Enclosing the natural occupation numbers of AlS⁻

AlS⁻ has a bond of 2.10 Å, with z pointing from Al to S. Ĥ is the Coulomb Hamiltonian of 10 electrons (20 more are frozen) in 8 orbitals: 7σ² 8σ² 3π⁴ 9σ² of Hartree–Fock (RHF) in aug-cc-pVDZ, and the 3 virtual combinations closest to the STO-3G space. Its rounded integrals define a finite-basis problem, not the continuum one. Energies are in mEh, with totals counted from E(RHF) = −639.529 Eh. The Fock levels are 7σ −662 (88% on S), 8σ −255 (56% on S), 3π −141 (89% on S), 9σ −103 (71% on Al), 4π 400 (89% on Al) and 10σ 664 (69% on Al). Percentages are uncertified weights of orbitals on atoms and, below, of vectors in excitations i → a of the RHF determinant (only the largest are listed).

ψ is the lowest of 328 ¹A₁ states (in C₂v), and n₁ ≥ … ≥ n₈ are the eigenvalues of its spin-summed one-electron density matrix. Given sharp floors L under its energy and β under the next level, bound them from the energies E and occupations of trial states φ: Ritz vectors in the Hartree–Fock determinant's Krylov spaces. Bounds are rounded outwards. Widths are taken from the printed bounds; other table entries, intermediate steps and diagnostics use unrounded values.

As an exception, sums of occupations come from their rounded bounds. The margin (±) from Weyl's inequality is rounded up.

The second ¹A₁ level (92% 3π → 4π), rounded down, is β = 241. A verified Cholesky factorization of Ĥ − β plus a rank-one term proves that only ψ lies below it (this step needs the whole matrix, and is not timed below). A converged Temple bound gives L ≈ −33.633. By Eckart, the angle between φ and ψ has sin²θ ≤ (E − L)/(β − L). Half of any orbital's occupation is a probability, sin²α, and no measurement separates two states by more than their angle, so α moves by at most θ. By min–max this holds for each n_k.

Krylov 4 lies 0.68207 above L, so θ ≤ arcsin √(0.68207/274.633) ≈ 0.04986. Its n₆ = 0.0245 has α = 0.1108, so ψ's lies between 2 sin²(0.1108 − θ) and 2 sin²(0.1108 + θ), in [0.007, 0.052]. Its n₅ = 1.9737 has α = 1.4560, so ψ's lies between 2 sin²(1.4560 − θ) and 2 sin²(1.4560 + θ), in [1.946, 1.992]. Weyl's inequality with the trace distance gives only n₆ = 0.0245 ± 0.0997, which does not even prove it positive. The last column divides by the uncertified true n₆ = 0.0271.
φ | dimension | ms to find φ | E − L | θ ≤ | true θ (uncertified) | n₅ of φ | of ψ | n₆ of φ | of ψ | width/n₆
RHF | 1 | <0.1 | 33.6 | 0.358 | 0.19 | 2 | [1.755, 2] | 0 | [0, 0.245] | 9.0
Krylov 2 | 2 | 0.5 | 5.58 | 0.144 | 0.085 | 1.9842 | [1.894, 2] | 0.0181 | [0, 0.112] | 4.1
Krylov 4 | 4 | 0.9 | 0.682 | 0.0499 | 0.037 | 1.9737 | [1.946, 1.992] | 0.0245 | [0.007, 0.052] | 1.7
Krylov 6 | 6 | 1 | 0.166 | 0.0246 | 0.019 | 1.9698 | [1.956, 1.981] | 0.0271 | [0.016, 0.040] | 0.89
Krylov 8 | 8 | 1 | 0.0335 | 0.0111 | 0.0077 | 1.9699 | [1.964, 1.976] | 0.0273 | [0.022, 0.033] | 0.41
Krylov 12 | 12 | 2 | 0.000274 | 0.000999 | 0.00054 | 1.9711 | [1.97064, 1.97161] | 0.0271 | [0.02662, 0.02755] | 0.034

With Krylov 12's θ ≤ 0.000999:
occupation | φ's natural orbital | in φ | α | in ψ
n₁ | 86% 7σ | 1.9995 | 1.5544 | [1.99939, 1.99953]
n₂, n₃ | 100% 3π | 1.9864 | 1.4883 | [1.98610, 1.98677]
n₄ | 46% 8σ | 1.9851 | 1.4842 | [1.98470, 1.98540]
n₅ | 55% 9σ | 1.9711 | 1.4504 | [1.97064, 1.97161]
n₆, n₇ | 100% 4π | 0.0271 | 0.1166 | [0.02662, 0.02755]
n₈ | 100% 10σ | 0.0173 | 0.0932 | [0.01695, 0.01770]

The weak occupations, from n₆ on, add up to [0.0701, 0.0728], while 10 less the others gives [0.0699, 0.0731]. Between 0.02 and 1.98, a common rule for choosing active orbitals, lie n₅ to n₇, and provably no others. Lowering L by 0.1 would widen n₆ to [0.018, 0.037], by 1 to [0.006, 0.062] and by 10 to [0, 0.181].

Varying Al–S, with new orbitals, Krylov 12 gives:
Al–S | E − L | β − L | θ ≤ | n₅ of φ | of ψ | n₆ of φ | of ψ
1.80 Å | 0.000100 | 333 | 0.000550 | 1.9792 (9σ) | [1.97894, 1.97939] | 0.0232 (4π) | [0.02293, 0.02341]
2.10 Å | 0.000274 | 275 | 0.000999 | 1.9711 (9σ) | [1.97064, 1.97161] | 0.0271 (4π) | [0.02662, 0.02755]
2.50 Å | 0.00207 | 215 | 0.00310 | 1.9596 (8σ) | [1.9578, 1.9614] | 0.0321 (4π) | [0.0305, 0.0337]
2.80 Å | 0.00875 | 181 | 0.00696 | 1.9518 (8σ) | [1.9474, 1.9560] | 0.0439 (10σ) | [0.0399, 0.0482]
3.40 Å | 0.0258 | 137 | 0.0138 | 1.9144 (9σ) | [1.902, 1.926] | 0.0912 (10σ) | [0.080, 0.104]

So n₆ rises at each step from 1.80 Å to 3.40 Å.